Stretching zero-point energy of methyl vinyl sulfide

Consider the 9 bonds of methyl vinyl sulfide (SMILES C=CSC), with the dihedral C–C–S–C near 160°, leaving out all other motion: 1 is C–C (1.339 Å, a = 1.85 Å⁻¹); 2 is C–S (1.766 Å, a = 1.69 Å⁻¹); 3 is C–S (1.823 Å, a = 1.6 Å⁻¹); 4 is C–H (1.097 Å, a = 1.94 Å⁻¹); 5 is C–H (1.094 Å, a = 1.92 Å⁻¹); 6 is C–H (1.093 Å, a = 1.92 Å⁻¹); 7 is C–H (1.099 Å, a = 1.92 Å⁻¹); 8 is C–H (1.100 Å, a = 1.96 Å⁻¹); 9 is C–H (1.101 Å, a = 1.96 Å⁻¹). With Δrᵢ a bond's extension and aᵢ its Morse parameter, let xᵢ = aᵢΔrᵢ ∈ ℝ, pᵢ = −i∂/∂xᵢ and yᵢ = 1 − exp(−xᵢ). Wilson's kinetic matrix and B3LYP/def2-SVP force constants, rounded and without couplings under 0.4%, give symmetric matrices g and f. In cm⁻¹, H = p·gp + y·fy, with

p·gp = 9.62p₁² + 5.52p₂² + 4.95p₃² + 68.2p₄² + 66.8(p₅² + p₆² + p₇²) + 69.7(p₈² + p₉²) − 4.9p₁p₂ − 5.1p₁p₄ − 5.3p₁p₅ − 5p₁p₆ − 0.53p₂p₃ − 3.9p₂p₄ − 2.5p₃p₇ − 3.2(p₃p₈ + p₃p₉) − 4.8p₅p₆ − 3.4(p₇p₈ + p₇p₉) − 3.7p₈p₉,
y·fy = 70800y₁² + 31600y₂² + 31100y₃² + 36500y₄² + 38200y₅² + 38400y₆² + 36900y₇² + 34900y₈² + 34700y₉² + 7500y₁y₂ + 1000y₁y₄ + 1200(y₁y₅ + y₃y₈) + 840y₁y₆ + 580y₂y₃ + 800y₂y₄ − 370y₂y₆ + 370y₃y₄ + 750y₃y₇ + 1300y₃y₉ + 310y₈y₉.

Bound its lowest eigenvalue E. All claims are about this model, not about experiment.

Bounds, including any figure marked "at least", are rounded outwards (lower ones down, upper ones up); within lower bounds, ε and d·η/2 are rounded up, and the bonds' energies down. The percentages below come from the printed numbers.

Uncoupled, each bond would be a Morse oscillator with energy √(gᵢᵢfᵢᵢ) − gᵢᵢ/4, in all 822.880 + 416.271 + 391.121 + 1560.702 + 1580.723 + 1584.899 + 1553.306 + 1542.232 + 1537.757 = 10989.891. Since |2gᵢⱼpᵢpⱼ| ≤ ε(gᵢᵢpᵢ² + gⱼⱼpⱼ²) for ε = |gᵢⱼ|/√(gᵢᵢgⱼⱼ), and likewise for f, paying for the cross terms leaves the shares (0.359, 0.511, 0.706, 0.799, 0.859, 0.865, 0.881, 0.861, 0.861) of the gᵢᵢ and (0.889, 0.892, 0.933, 0.972, 0.988, 0.985, 0.988, 0.976, 0.975) of the fᵢᵢ. So E ≥ 465.36 + 281.26 + 317.56 + 1376.79 + 1457.27 + 1463.91 + 1450.05 + 1414.73 + 1409.89 = 9636.82, and with one quantum in bond 2 the next level is at least 10195.12.

Completing a square with any vector field F(x) gives p·gp ≥ div F − F·g⁻¹F. Take F = N(y − η) for a matrix N with diagonal d, so that div F = Σdᵢ(1 − yᵢ), and put η = f⁻¹d/2. What remains is a quadratic form, and

E ≥ tr N − d·η/2 whenever f − Nᵀg⁻¹N ⪰ 0.

For N = diag(554.5, 264.9, 305.2, 1460, 1496, 1501.2, 1500.9, 1486.9, 1483.1) that matrix has the pivots 33100, 16200, 11800, 2930, 3060, 508, 2700, 1920, 0.113, and E ≥ 10052.7 − 92.43. The choice N = √(gf) makes the matrix vanish. Its trace is half the sum of the harmonic frequencies 755.9, 791.7, 1624.4, 3045.1, 3146.4, 3148.8, 3162.1, 3172.9, 3256.1, which before their rounding is at least 11051.72. It has d = (809.83, 398.35, 388.45, 1576.02, 1595.84, 1600.21, 1569.54, 1558.98, 1554.50) and η = (0.00498, 0.00552, 0.00492, 0.0214, 0.0208, 0.0208, 0.0212, 0.0222, 0.0222), whose unrounded values give d·η/2 ≤ 105.40.

From above, take the product of exp(−bᵢ(1 − mᵢ)xᵢ + bᵢyᵢ), with b = (85.79, 75.66, 79.26, 23.13, 23.91, 23.98, 23.5, 22.38, 22.31) and means ⟨y⟩ = m = (0.00507, 0.00581, 0.00498, 0.0215, 0.0208, 0.0208, 0.0212, 0.0222, 0.0222). Its energy is 5442.52 (kinetic) + 5442.93 (variances) + 105.72 (m·fm). Ritz's method multiplies it by polynomials in y. Each distance below is to the best opposite bound, 10946.32 or 10946.48, relative to the anharmonic correction 105.40.

method | bound | distance | time
N diagonal | ≥ 9960.27 | 936% | 40 ms
N on bonds that meet (35 entries) | ≥ 10934.8 | 11% | 90 ms
N full (81 entries) | ≥ 10946.32 | 0.15% | 50 ms
degree 0 (1 function) | ≤ 10991.2 | 43% | 60 ms
degree 2 (55 functions) | ≤ 10948.2 | 1.8% | 80 ms
degree 4 (715 functions) | ≤ 10946.54 | 0.21% | 200 ms
degree 6 (5005 functions) | ≤ 10946.48 | 0.15% | 600 ms

Temple's inequality cannot start, since 10195.12 is 751 below the trial energy. So 10946.32 ≤ E ≤ 10946.48 for methyl vinyl sulfide, and the uncoupled value is too high by at least 43.

Forcing some entries of N to zero, and maximizing its trace again, shows what the 5 kinds of pair with the largest |NᵢⱼNⱼᵢ| are worth; the loss is the fall in the lower bound. Couplings are relative to the geometric mean of the diagonal, and the correlation of the y's is the Ritz state's.

pairs | bonds | in g | in f | correlation | loss
(1,2) | C–C, C–S | −0.336 | 0.079 | −0.204 | 160
(1,5) | C–C, C–H | −0.105 | 0.012 | −0.056 | 92
(1,4) | C–C, C–H | −0.100 | 0.010 | −0.052 | 93
(1,6) | C–C, C–H | −0.099 | 0.008 | −0.052 | 88
(5,6) | C–H, C–H | −0.036 | 0 | −0.018 | 58

For other masses, recalculate the full N, and the Ritz value at degree 6 with b and m adapted to the new g. A deuteron on bond 4 makes g₄₄ = 36.75 and 10530.20 ≤ E ≤ 10530.36. A deuteron on bond 5 makes g₅₅ = 35.99 and 10526.40 ≤ E ≤ 10526.56. A deuteron on bond 6 makes g₆₆ = 35.99 and 10525.60 ≤ E ≤ 10525.75. A deuteron on bond 7 makes g₇₇ = 35.99 and 10535.44 ≤ E ≤ 10535.59. A deuteron on bond 8 makes g₈₈ = 37.6 and 10538.77 ≤ E ≤ 10538.92. A deuteron on bond 9 makes g₉₉ = 37.6 and 10539.94 ≤ E ≤ 10540.09. In this model deuterium therefore prefers bond 6 (C–H), by at least 0.65 cm⁻¹.

Gaps and ratios use the printed bounds unless stated. Intermediate decimals and uncertified values are each rounded from full precision. The final lower bound is that of the full N, kept to eight decimals.